Casimir inequalities for the spin-1 Heisenberg period-three chain

Each cell n ∈ ℤ has spins aₙ, bₙ and cₙ of length 1 (ħ = 1), and

H = Σₙ [4 aₙ·bₙ + 2 bₙ·cₙ + cₙ·aₙ₊₁].

Bound the ground-state energy per cell, e, in exact rationals by adding angular momenta.

Bounds and percentage ranges are rounded outwards (lower ends down, upper ends up). The gap and percentages come from the printed bounds.

Averaged over n, let x = ⟨aₙ·bₙ⟩, y = ⟨bₙ·cₙ⟩ and z = ⟨cₙ·aₙ₊₁⟩, so that e = 4x + 2y + z. A block here is two groups of spins, with one coupling inside each and one between them. The pairs in a group of total length A add up to [A(A + 1) − Σs(s + 1)]/2, and groups of lengths A ≥ B have a scalar product in [−B(A + 1), AB]. A block's lowest level is a linear inequality on the means, and a linear program combines these.

Single bonds give x ≥ −2, y ≥ −2 and z ≥ −2, so e ≥ −8 − 4 − 2 = −14.

Blocks of three spins:
- b₁·(a₁ + c₁) ≥ −1×(2 + 1), so x + y ≥ −3 (the last optimum had −4).
- a₂·(c₁ + b₂) ≥ −1×(2 + 1), so x + z ≥ −3 (was −4).
Then e = x + 2(x + y) + (x + z) ≥ −2 − 6 − 3 = −11. An optimal point is x = −2, y = −1, z = −1. Such blocks of four, five or six gain nothing in x, y and z alone.

All two-group blocks of up to six among seven consecutive spins (ordered a₁, b₁, c₁, a₂, …), with 18 unknowns, stay at −11.

From above, take products of blocks in which two groups at full length are coupled to their least total spin. The projection theorem gives the moments, and a bond between blocks has their product. Periods of 1, 2 and 3 cells were searched.
- Single spins, repeated every two cells: point a₁, c₁, b₂ up and b₁, a₂, c₂ down. Then x = −1, y = −1 and z = −1, so e ≤ −7.
- Pairs, repeated every cell: couple a₁ with b₁ to a singlet, so that ⟨a₁·b₁⟩ = −2; point c₁ up. Then x = −2, y = 0 and z = 0, so e ≤ −8.
- Up to five spins, repeated every two cells: couple a₁ + c₁ (spin 2) with b₁ to total spin 1, pointing up, so that, for example, ⟨a₁·b₁⟩ = −3/2, ⟨aᶻ₁⟩ = 3/4 and ⟨bᶻ₁⟩ = −1/2; likewise a₂ + c₂ with b₂, pointing down. Then x = −3/2, y = −3/2 and z = −9/16, so e ≤ −153/16 = −9.5625.

Numerically, locally translation-invariant density matrices on 7 spins certify e ≥ −10.272 (0.5 s for the best cluster tried), and a matrix-product state of bond dimension 32 certifies e ≤ −10.210 (0.6 s). The gap between the rational bounds −11 and −153/16 is 1.44, about 14% of |e| ≈ 10.210. By the numerical bounds, the rational lower bound's own error is 50 to 55% of that gap.

The matrix-product state has x = −1.662, y = −1.237 and z = −1.089 (uncertified). Its excess over −11 is the sum of each inequality's slack times its multiplier:

inequality | slack | multiplier | product
x ≥ −2 | 0.338 | 1 | 0.338
x + y ≥ −3 | 0.101 | 2 | 0.202
x + z ≥ −3 | 0.249 | 1 | 0.249

These products, from the rounded means, add up to 0.789.

With coupling J on the z bonds, e = 4x + 2y + Jz. Other blocks then matter too:
- c₁·(b₁ + a₂) ≥ −1×(2 + 1), so y + z ≥ −3.

J | optimal x, y, z | e ≥
0 to 2 | −2, −1, −1 | −10 − J
2 to 6 | −3/2, −3/2, −3/2 | −9 − (3/2)J
6 to 16 | −1, −1, −2 | −6 − 2J